Ranking five arrangements of two electrons on five charges 1/2 at R = 3 bohr

Two electrons move in the continuum around fixed charges Z = 1/2, 1/2, 1/2, 1/2 and 1/2. In atomic units Ĥ is the sum of h = −∇²/2 − ΣZ/r for each electron and the Coulomb energies among the electrons and among the centres. With R = 3, the shapes are:
(a) X(1), X(2), X(3), X(4) and X(5) lie on a line in that order, with spacing R (D∞h)
(b) X(1) and X(2) are the poles of a trigonal bipyramid with every edge R, and X(3), X(4) and X(5) go round its equator (D3h)
(c) X(2), X(3), X(4) and X(5) go round a square, at a distance R from X(1) at its centre (D4h, in the xy plane, with X(2) at (3.00, 0, 0))
(d) X(1), X(2), X(3), X(4) and X(5) go round a regular pentagon of side R (D5h)
(e) X(2), X(3), X(4) and X(5) form a regular tetrahedron, at a distance R from X(1) at its centre (Td)
How are their lowest singlets and triplets ordered?

Bounds are rounded outwards (lower ones down, upper ones up). Widths come from the printed bounds.

Each shape's own Coulomb energy, and certified bounds on its lowest one-electron levels, are:

shape | centres' energy | lower bounds on the levels of h
(a) | 4·(1/4)/3 + 3·(1/4)/6 + 2·(1/4)/9 + (1/4)/12 ≈ 0.535 | 1σg −0.6330, 1σu −0.5487, 2σg −0.4529
(b) | 9·(1/4)/3 + (1/4)/4.899 ≈ 0.801 | 1a₁′ −0.8874, 1a₂″ −0.6201, 1e′ −0.5729
(c) | 4·(1/4)/3 + 4·(1/4)/4.243 + 2·(1/4)/6 ≈ 0.652 | 1a₁g −0.7672, 1eu −0.5569, 1a₂u −0.4320
(d) | 5·(1/4)/3 + 5·(1/4)/4.854 ≈ 0.674 | 1a₁′ −0.7591, 1e₁′ −0.5880, 1a₂″ −0.4356
(e) | 4·(1/4)/3 + 6·(1/4)/4.899 ≈ 0.640 | 1a₁ −0.7622, 1t₂ −0.5263, 2a₁ −0.3911

The electrons' repulsion is positive, so filling those levels gives a lower bound, called bare. Bazley's bound restores part of the repulsion, by the Cauchy–Schwarz inequality 1/r₁₂ ≥ (Q r₁₂ Q)⁻¹ on a set Q of orbital pairs. Correlated Gaussians give the upper bound. If that lies below Bazley's bound ρ on the next level of the same symmetry (or a later one, if several are treated together), their residual, weighted by the inverse kinetic energy, gives a third lower bound (Temple and Lehmann). The lowest singlet has no node and so is totally symmetric, while for other spins the lower bounds are taken over every symmetry and Gaussians are tried in the likeliest. The leading configurations' weights are uncertified. Energies below include the centres' own, unrounded. Each enclosure's width is divided by the difference between the table's highest and lowest upper bounds, and braces group overlapping enclosures.

singlet | lowest found | bare | Bazley | best enclosure | width
(a) | ¹Σg⁺ (1σg)² 60% | −0.732 | −0.490 | [−0.4872845, −0.4872737] | 0.0099%
(b) | ¹A₁′ (1a₁′)² 90% | −0.974 | −0.605 | [−0.59599485, −0.59598919] | 0.0052%
(c) | ¹A₁g (1a₁g)² 85% | −0.883 | −0.552 | [−0.54670165, −0.54669680] | 0.0045%
(d) | ¹A₁′ (1a₁′)² 87% | −0.845 | −0.544 | [−0.53960016, −0.53959061] | 0.0088%
(e) | ¹A₁ (1a₁)² 86% | −0.885 | −0.550 | [−0.5452508, −0.5452314] | 0.018%

So (b) < (c) < (e) < (d) < (a), with (b) the lowest of these by at least 0.04928754. Of 10 comparisons with the upper bounds, the bare bounds settle 0, Bazley's 9 and the best 10. Without the centres' energy the order is (b) < (d) < (c) < (e) < (a).

triplet | lowest found | bare | Bazley | best enclosure | width
(a) | ³Σu⁺ 1σg 1σu 90% | −0.647 | −0.478 | [−0.47661625, −0.47661308] | 0.0051%
(b) | ³A₂″ 1a₁′ 1a₂″ 95% | −0.707 | −0.449 | [−0.4448889, −0.4448233] | 0.11%
(c) | ³Eu 1a₁g 1eu 95% | −0.672 | −0.442 | [−0.4398901, −0.4398572] | 0.053%
(d) | ³E₁′ 1a₁′ 1e₁′ 96% | −0.673 | −0.448 | [−0.44613843, −0.44613138] | 0.011%
(e) | ³T₂ 1a₁ 1t₂ 94% | −0.649 | −0.417 | [−0.4149556, −0.4149346] | 0.034%

So (a) < (d) < (b) < (c) < (e), with (a) the lowest of these by at least 0.03047465. Of 10 comparisons with the upper bounds, the bare bounds settle 0, Bazley's 9 and the best 10. Without the centres' energy the order is (b) < (d) < (c) < (e) < (a).